Delsarte–Yudin bounds for 113 particles on the sphere S³ with the Gaussian core exp(−8r²)

N = 113 classical particles lie on the unit sphere in ℝ⁴, and r is the chord between two. The energy E sums exp(−8r²) over all 6328 pairs, and E₀ is its minimum.

Bounds are rounded outwards (lower ones down, upper ones up). Gaps come from the printed bounds, and shares of the gap are rounded so that they add up.

With t = x·y = 1 − r²/2, a pair has f(t) = exp(16t − 16). The zonal polynomials of S³ are P₁ = t, P₂ = (4t² − 1)/3, P₃ = 2t³ − t, P₄ = (16t⁴ − 12t² + 1)/5, P₅ = (16t⁵ − 16t³ + 3t)/3, P₆ = (64t⁶ − 80t⁴ + 24t² − 1)/7, … By the addition theorem, each structure factor S_k = 1 + (2/113) Σ_pairs P_k(t) is a sum of squares. For h = Σ c_k P_k,
E = 6384.5 c₀ − 56.5 h(1) + Σ_pairs (f − h) + 56.5 Σ_(k≥1) c_k S_k,
so E₀ ≥ 6384.5 c₀ − 56.5 h(1) if h ≤ f and c₁, c₂, … ≥ 0.

Where should h touch f? The uniform moments are ⟨t^j⟩ = 0, 1/4, 0, 1/8, 0, 5/64, 0, 7/128, 0, … If S₁ to S_m vanished, a particle's 112 partners would have Σ t^j = 113⟨t^j⟩ − 1 = −1, 109/4, −1, 105/8, −1, 501/64, −1, 663/128, −1, … up to j = m. Rule m, the Gauss or Radau quadrature for these sums, puts w partners at each root t of a polynomial. As f's derivatives are nonnegative, its Hermite interpolant there is an h ≤ f. Each has c_k ≥ 0, and proves E₀ ≥ 56.5 Σ w f. The last column is the rule's own 1 + Σ w P_(m+1)(t), which no real configuration can make negative. The table skips some m, and its entries are calculated from the unrounded t and w.
m | polynomial | t (w) | f(t) | lower bound | S_(m+1)
1 | 112t + 1 | −0.009 (112) | 9.755×10⁻⁸ | 0.0006 | −36
2 | (t + 1)(148t − 35) | −1 (22.23), 0.236 (89.77) | 1.266×10⁻¹⁴, 4.950×10⁻⁶ | 0.02 | −40
3 | 144t² + 4t − 35 | −0.507 (55.44), 0.479 (56.56) | 3.370×10⁻¹¹, 0.0002409 | 0.7 | −21
4 | (t + 1)(210t² − 62t − 35) | −1 (7.87), −0.286 (61.86), 0.582 (42.27) | 1.266×10⁻¹⁴, 1.149×10⁻⁹, 0.001241 | 2.9 | −22
5 | 198t³ + 12t² − 95t − 2 | −0.713 (27.4), −0.021 (55.34), 0.674 (29.26) | 1.243×10⁻¹², 8.040×10⁻⁸, 0.005408 | 8.9 | −14
7 | 1328t⁴ + 160t³ − 936t² − 60t + 73 | −0.815 (14.86), −0.332 (39.23), 0.267 (40.31), 0.760 (17.6) | 2.425×10⁻¹³, 5.544×10⁻¹⁰, 8.079×10⁻⁶, 0.02148 | 21.38 | −8.8
9 | 928t⁵ + 240t⁴ − 832t³ − 144t² + 138t + 9 | −0.875 (8.5), −0.533 (25.84), −0.063 (35.61), 0.418 (29.09), 0.795 (12.96) | 9.336×10⁻¹⁴, 2.221×10⁻¹¹, 4.132×10⁻⁸, 8.983×10⁻⁵, 0.03743 | 27.54 | −3.9
10 | (t + 1)(8256t⁵ − 80t⁴ − 6880t³ + 48t² + 1032t − 3) | −1 (1.02), −0.797 (12.47), −0.441 (26.73), 0.003 (32.96), 0.445 (26.52), 0.799 (12.3) | 1.266×10⁻¹⁴, 3.251×10⁻¹³, 9.764×10⁻¹¹, 1.179×10⁻⁷, 0.0001398, 0.04030 | 28.215 | −0.26
11 | 1408t⁶ + 1344t⁵ − 1200t⁴ − 1120t³ + 192t² + 168t − 1 | −0.984 (1.36), −0.788 (12.59), −0.434 (26.59), 0.006 (32.76), 0.446 (26.42), 0.799 (12.28) | 1.631×10⁻¹⁴, 3.794×10⁻¹³, 1.079×10⁻¹⁰, 1.237×10⁻⁷, 0.0001419, 0.04038 | 28.231 | 11
At m = 12, the rule has a root outside (−1, 1). Rule 11 has S₁₃ = 1.6, S₁₄ = −5.3, S₁₅ = 0.66, S₁₆ = 0.97, S₁₇ = 0.81.

For an explicit h of degree 5, round the nodes to −0.7, −0.7, 0, 0, 0.7, 0.7 (doubled where h is tangent). Calculated unrounded and shown to 5 decimals (or to one digit where that would give 0), f's divided differences are
order 0: 2×10⁻¹², 2×10⁻¹², 1×10⁻⁷, 1×10⁻⁷, 0.00823, 0.00823
order 1: 2×10⁻¹¹, 2×10⁻⁷, 2×10⁻⁶, 0.01176, 0.13168
order 2: 2×10⁻⁷, 2×10⁻⁶, 0.01679, 0.17131
order 3: 3×10⁻⁶, 0.01199, 0.22074
order 4: 0.00856, 0.14911
order 5: 0.10039
h = 2×10⁻¹² + (2×10⁻¹¹)(t + 0.7) + (2×10⁻⁷)(t + 0.7)² + (3×10⁻⁶)(t + 0.7)²t + 0.00856(t + 0.7)²t² + 0.10039(t + 0.7)²t²(t − 0.7)
= 1×10⁻⁷ + (2×10⁻⁶)t − 0.03023t² − 0.0372t³ + 0.07884t⁴ + 0.10039t⁵
= 0.0023 + 0.01277 P₁ + 0.02167 P₂ + 0.0316 P₃ + 0.02464 P₄ + 0.01882 P₅.
Here f − h = (t + 0.7)²t²(t − 0.7)² f⁽⁶⁾(ξ)/720 ≥ 0, h(1) = 0.1118 and E₀ ≥ 8.

Rule 11 violates S₁₄ ≥ 0. Linear programs go further, with h ≤ f proved in interval arithmetic.
degree | k > 11 held at S_k ≈ 0 | nearest shells t (w) with w ≥ 0.01, uncertified | lower bound | next S_k ≤ −0.002 (k ≤ 32) | seconds
14 | 14 | 0.044 (28.43), 0.454 (25.46), 0.8 (12.16) | 28.325 | S₁₅ = −3.1 | 0.09
15 | 13, 14, 15 | 0.098 (20.83), 0.46 (24.46), 0.801 (12.07) | 28.382 | S₁₆ = −3.4 | 0.1
16 | 13, 14, 15, 16 | 0.195 (13.71), 0.473 (22.34), 0.802 (11.93) | 28.461 | S₁₇ = −2.7 | 0.1
17 | 13, 14, 15, 16, 17 | 0.268 (12.52), 0.485 (19.79), 0.802 (11.83) | 28.513 | S₁₈ = −1.3 | 0.1
32 | 13, 14, 15, 16, 17, 18, 21, 22, 25, 26, 27, 28 | 0.299 (12.59), 0.492 (18.33), 0.802 (11.79) | 28.530 | – | 0.2

The best of 1000 numerical descents has, numerically, 11 kinds of site, with t from −0.998 to 0.831. Its verified energy gives 28.530 ≤ E₀ ≤ 28.913. Relative to the upper bound, the gap is 100% at degree 1, 100% at 2, 98% at 3, 90% at 4, 69% at 5, 26% at 7, 4.7% at 9, 2.4% at 10, 2.4% at 11, 2.0% at 14, 1.8% at 15, 1.6% at 16, 1.4% at 17 and 1.3% at 32.

Of the remaining gap of 0.383, Σ (f − h) supplies 34.1% (all shares are uncertified, and from unrounded values). Here the trial's pairs are assigned to the relaxed optimum's nearest shell in t, for the first 7 of 12:
r | partners, relaxed | partners, trial | share of gap
0.629 | 11.8 | 11.79 | 27.9%
1.008 | 18.3 | 18.46 | 5.7%
1.184 | 12.6 | 12.99 | 0.4%
1.420 | 25.0 | 24.32 | 0.1%
1.504 | 3.39 | 3.36 | under 0.1%
1.623 | 11.0 | 12 | under 0.1%
1.737 | 16.3 | 15.68 | under 0.1%
The S_k supply 65.9%, with 24.5% from those that the next table leaves out. Forbidding P_k at degree 32 adds the last column to the relative gap. A 0 means zero within the solvers' tolerance.
k | c_k | relaxed S_k | trial S_k | share of gap | loss
1 | 0.0341 | 0 | 3.9×10⁻⁶ | under 0.1% | 99%
2 | 0.0641 | 0 | 0.0016 | 1.5% | 99%
7 | 0.0520 | 0 | 0.0091 | 7.0% | 42%
9 | 0.0133 | 0 | 0.031 | 6.2% | 9.3%
10 | 0.00364 | 0 | 0.35 | 18.9% | 1.1%
11 | 0 | 2.1 | 1.8 | 0% | 0
12 | 0 | 7.1 | 6.4 | 0% | 0
13 | 0.00125 | 0 | 0.26 | 4.9% | 0.21%
14 | 0.00217 | 0 | 0.090 | 2.9% | 0.68%

No slack term can exceed the gap, so a ground state has every r ≥ 0.09 (by interval bounds on the last f − h; the trial's least is 0.581) and S₁ ≤ 0.383/(56.5c₁) ≤ 0.20, or |Σx| ≤ 4.8.